Sharing out the kinetic energy in H₆⁵⁺ as a piece of the body-centred cubic lattice

Nuclei 1–6, each of charge 1, are fixed at (0,1,2), (1,0,1), (2,1,0), (3,0,1), (4,1,0) and (5,2,1), in units of 1.2/√3. An electron in ℝ³, at distances r₁, …, r₆ from them, has H = −½Δ − 1/r₁ − … − 1/r₆ in atomic units. How well do fragments of fewer than 6 nuclei bound its ground energy E from below?

Bounds are rounded outwards (lower ones down, upper ones up). Gaps, and the percentages of them closed, come from the printed bounds.

The point group C₂ makes the sites within {1,6}, {2,5} and {3,4} equivalent. The distances are
site | to 1 | to 2 | to 3 | to 4 | to 5 | to 6
1 | 0 | 1.2 | 1.96 | 2.30 | 3.10 | 3.6
2 | 1.2 | 0 | 1.2 | 1.39 | 2.30 | 3.10
3 | 1.96 | 1.2 | 0 | 1.2 | 1.39 | 2.30

If H is an average of Hamiltonians with charges on fewer sites, E is at least the average of their ground energies, since H's ground state is a trial state for each of these fragments. If each fragment's weight is shared among its images under C₂, it's enough to match the total charges 2 on {1,6}, 2 on {2,5} and 2 on {3,4}. Single atoms do best with charge 6 each and the weights 1/3, 1/3 and 1/3, which gives E ≥ −18. For more sites, a search with linear programs picks weights, and charges in steps of 0.5. Beyond pairs it skips some sets of sites, favouring the most spread out. Pairs are certified in spheroidal coordinates, larger fragments by Birman–Schwinger.

With nearest-neighbour pairs:
−½Δ − 3/r₁ − 3/r₂ (sites 1.2 apart) ≥ −7.520, weight 2/3
−½Δ − 3/r₃ − 3/r₄ (sites 1.2 apart) ≥ −7.520, weight 1/3
The charges add up: (2/3)(3) = 2 on {1,6}; (2/3)(3) = 2 on {2,5}; (1/3)(6) = 2 on {3,4}. So E ≥ −(2/3)(7.520) − (1/3)(7.520) ≥ −7.520.

With all pairs:
−½Δ − 3/r₁ − 3/r₄ (sites 2.30 apart) ≥ −5.861, weight 2/3
−½Δ − 3/r₂ − 3/r₅ (sites 2.30 apart) ≥ −5.861, weight 1/3
The charges add up: (2/3)(3) = 2 on {1,6}; (1/3)(6) = 2 on {2,5}; (2/3)(3) = 2 on {3,4}. So E ≥ −(2/3)(5.861) − (1/3)(5.861) ≥ −5.861.

With triples:
−½Δ − 2.5/r₁ − 2/r₃ − 2/r₄ (sites 1.96, 2.30, 1.2 apart) ≥ −5.363, weight 1/11
−½Δ − 2/r₁ − 2/r₃ − 2/r₆ (sites 1.96, 3.6, 2.30 apart) ≥ −4.005, weight 3/11
−½Δ − 2.5/r₁ − 2/r₄ − 2/r₅ (sites 2.30, 3.10, 1.2 apart) ≥ −5.040, weight 3/11
−½Δ − 2/r₂ − 1.5/r₃ − 2/r₅ (sites 1.2, 2.30, 1.39 apart) ≥ −4.557, weight 4/11
The charges add up: (1/11)(2.5) + (3/11)(4) + (3/11)(2.5) = 2 on {1,6}; (3/11)(2) + (4/11)(4) = 2 on {2,5}; (1/11)(4) + (3/11)(2) + (3/11)(2) + (4/11)(1.5) = 2 on {3,4}. So E ≥ −(1/11)(5.363) − (3/11)(4.005) − (3/11)(5.040) − (4/11)(4.557) ≥ −4.612.

With quadruples:
−½Δ − 1.5/r₁ − 1.5/r₂ − 1/r₄ − 2/r₅ (sites 1.2, 2.30, 3.10, 1.39, 2.30, 1.2 apart) ≥ −4.258, weight 10/29
−½Δ − 1.5/r₁ − 1/r₃ − 1/r₄ − 1/r₅ (sites 1.96, 2.30, 3.10, 1.2, 1.39, 1.2 apart) ≥ −2.940, weight 2/29
−½Δ − 2/r₁ − 1.5/r₃ − 1/r₄ − 1.5/r₅ ≥ −4.307, weight 14/29
−½Δ − 2/r₁ − 1.5/r₃ − 1.5/r₄ − 2/r₆ (sites 1.96, 2.30, 3.6, 1.2, 2.30, 1.96 apart) ≥ −4.620, weight 3/29
The charges add up: (10/29)(1.5) + (2/29)(1.5) + (14/29)(2) + (3/29)(4) = 2 on {1,6}; (10/29)(3.5) + (2/29)(1) + (14/29)(1.5) = 2 on {2,5}; (10/29)(1) + (2/29)(2) + (14/29)(2.5) + (3/29)(3) = 2 on {3,4}. So E ≥ −(10/29)(4.258) − (2/29)(2.940) − (14/29)(4.307) − (3/29)(4.620) ≥ −4.229.

All 6 nuclei together, with 10 Sturmian shells each, give −4.0101 ≤ E ≤ −4.0024 in 1.7 s. Gaps are measured from −4.0024.
fragments | site sets tried | lower | gap/(−E) | previous gap closed | added time
atoms | 3 | −18 | 350% | – | –
nearest-neighbour pairs | 3 | −7.520 | 88% | 75% | 90 ms
all pairs | 9 | −5.861 | 46% | 47% | 0.3 s
triples | 8 | −4.612 | 15% | 67% | 16 s
quadruples | 8 | −4.229 | 5.7% | 63% | 20 s

By weight, the chosen pairs are 2.30 apart, against 1.96 over all 15 pairs. Searching again without one pair and its equivalents takes −5.861 to −6.127 for {2,5} and −6.053 for {1,4}. The pair bound lets each fragment choose its own state, with these uncertified moments:
state | ⟨−½Δ⟩ | ⟨1/r⟩ at 1,6 | ⟨1/r⟩ at 2,5 | ⟨1/r⟩ at 3,4
{1,4}, charges 3, 3 | 4.26 | 1.69 | – | 1.69
{2,5}, charges 3, 3 | 4.26 | – | 1.69 | –
all 6 | 1.1 | 0.527 | 0.886 | 1.14
On average they pay 4.26 of kinetic energy for 10.1 of attraction, where the real state pays 1.1 for 5.1.

The nuclei repel by at least 8.859, so the −7.520 from nearest-neighbour pairs, unlike the atoms' bound, puts this geometry above −0.5, the energy of hydrogen and 5 distant bare nuclei.